Quantum bond vibrations in m-xylylene, C₈H₈

In a Su–Schrieffer–Heeger model without Coulomb terms, 8 π electrons in all, each of spin ½, move on 8 carbon atoms, bonded along 1–2–3–4–5, 2–8–7–6–4. The one-electron matrix h has −t on each of the 8 bonds, and each t is the coordinate of its own untruncated oscillator, with the potential (t − 1)²/κ and the quantum ω. In units of an unstrained bond's hopping, κ = 1 and ω = 0.2. Enclose the ground energy E, counted from the free oscillators' zero-point energy.

Bounds are rounded outwards (lower ones down, upper ones up), and both terms of a bond's energy are rounded so as to lower it. The tables' gaps come from the printed numbers.

At t = 1, det(x + h) = x²(x² − 2)(x⁴ − 6x² + 6). The occupied Hückel levels are −2.175, −1.414, −1.126, 0, which before rounding give −9.431. A Lewis structure that doubles 2–8, 4–5, 6–7, at t = 2, gives E ≤ −3·3 = −9.

At any geometry the electrons' energy is at least −tr|X|, with X = h − μ, and tr|X| ≤ tr(A + XA⁻¹X)/2 for every matrix A > 0. That is quadratic in the t's, so H lies above a set of softened harmonic oscillators. For μ = 0 and a diagonal A, each atom adds −A/2. A bond gains −ct², with c the mean of 1/A on its two atoms, and its ground energy is −c/(1 − κc) + (ω/2)(√(1 − κc) − 1).
A = 2.4, as in McClelland's bound, gives E ≥ −8·1.2 − 8(0.7143 + 0.0237) = −15.504. Better, take A = 1.8 on the two atoms with one bond, 2.4 on the four atoms with two bonds and 2.9 on the two atoms with three bonds:
two bonds of type 1–3: c = 235/522, 1 − κc = 287/522, energy −0.8189 − 0.0259
two bonds of type 2–2: c = 5/12, 1 − κc = 7/12, energy −0.7143 − 0.0237
four bonds of type 2–3: c = 265/696, 1 − κc = 431/696, energy −0.6149 − 0.0214
So E ≥ −(2·1.8 + 4·2.4 + 2·2.9)/2 − 2·0.8448 − 2·0.738 − 4·0.6363 = −15.2108.

From above, relaxing the bonds to t = 1 + κp, with p the bond order, moves the levels to −3.42, −2.22, −1.91, 0, at an elastic cost of 2.836. From the unrounded levels, that determinant gives E ≤ −12.256, and mixing in states with one phonon and one electron–hole pair gives E ≤ −12.333 (30 ms). The unrounded levels' HOMO–LUMO gap stays at 0. The tables give upper minus lower bound relative to the upper bound's gain over Hückel, here 2.902. The choice A = |X|, with μ at the Fermi level, makes the inequality exact at one geometry. The first two rows are worked above, and the last bound is a separate certificate with a full matrix A.
A | E ≥ | gap
a number | −15.504 | 109%
by number of bonds | −15.2108 | 99%
|X| with every t ≈ 1.59 | no bound: A is singular | undefined
|X| at the relaxed geometry | no bound: A is singular | undefined
optimized (20 ms) | −13.207 | 30%

The optimized A leaves frequencies of 0.15, 0.18, 0.39, 0.59, 0.60, 0.75, 0.79, 0.80 times ω. Against the determinant it loses 0.951, 61% of that in the potential's minimum and 39% in zero-point energy, while the phonon admixture gains 0.077. Uncertified:
bonds | relaxed t | mean t in the lower bound
1–2, 4–5 | 1.67 | 1.66
2–3, 3–4 | 1.54 | 1.52
2–8, 4–6 | 1.47 | 1.46
6–7, 7–8 | 1.68 | 1.67

one change | range of relaxed t | E ≥, relaxed A | E ≥, optimized A | E ≤ | gap
ω = 0.03 | as above | singular | −12.877 | −12.268 | 21%
ω = 0.3 | as above | singular | −13.388 | −12.366 | 35%
ω = 0.5 | as above | singular | −13.722 | −12.426 | 43%
ω = 1 | as above | singular | −14.444 | −12.545 | 61%
κ = 0.1 | 1.05 to 1.07 | singular | −9.915 | −9.724 | 65%
κ = 0.2 | 1.10 to 1.14 | singular | −10.303 | −10.015 | 49%
κ = 0.3 | 1.15 to 1.20 | singular | −10.676 | −10.307 | 42%
κ = 1.2 | 1.55 to 1.82 | singular | −13.929 | −12.909 | 29%
κ = 1.5 | 1.68 to 2.03 | singular | −15.019 | −13.774 | 29%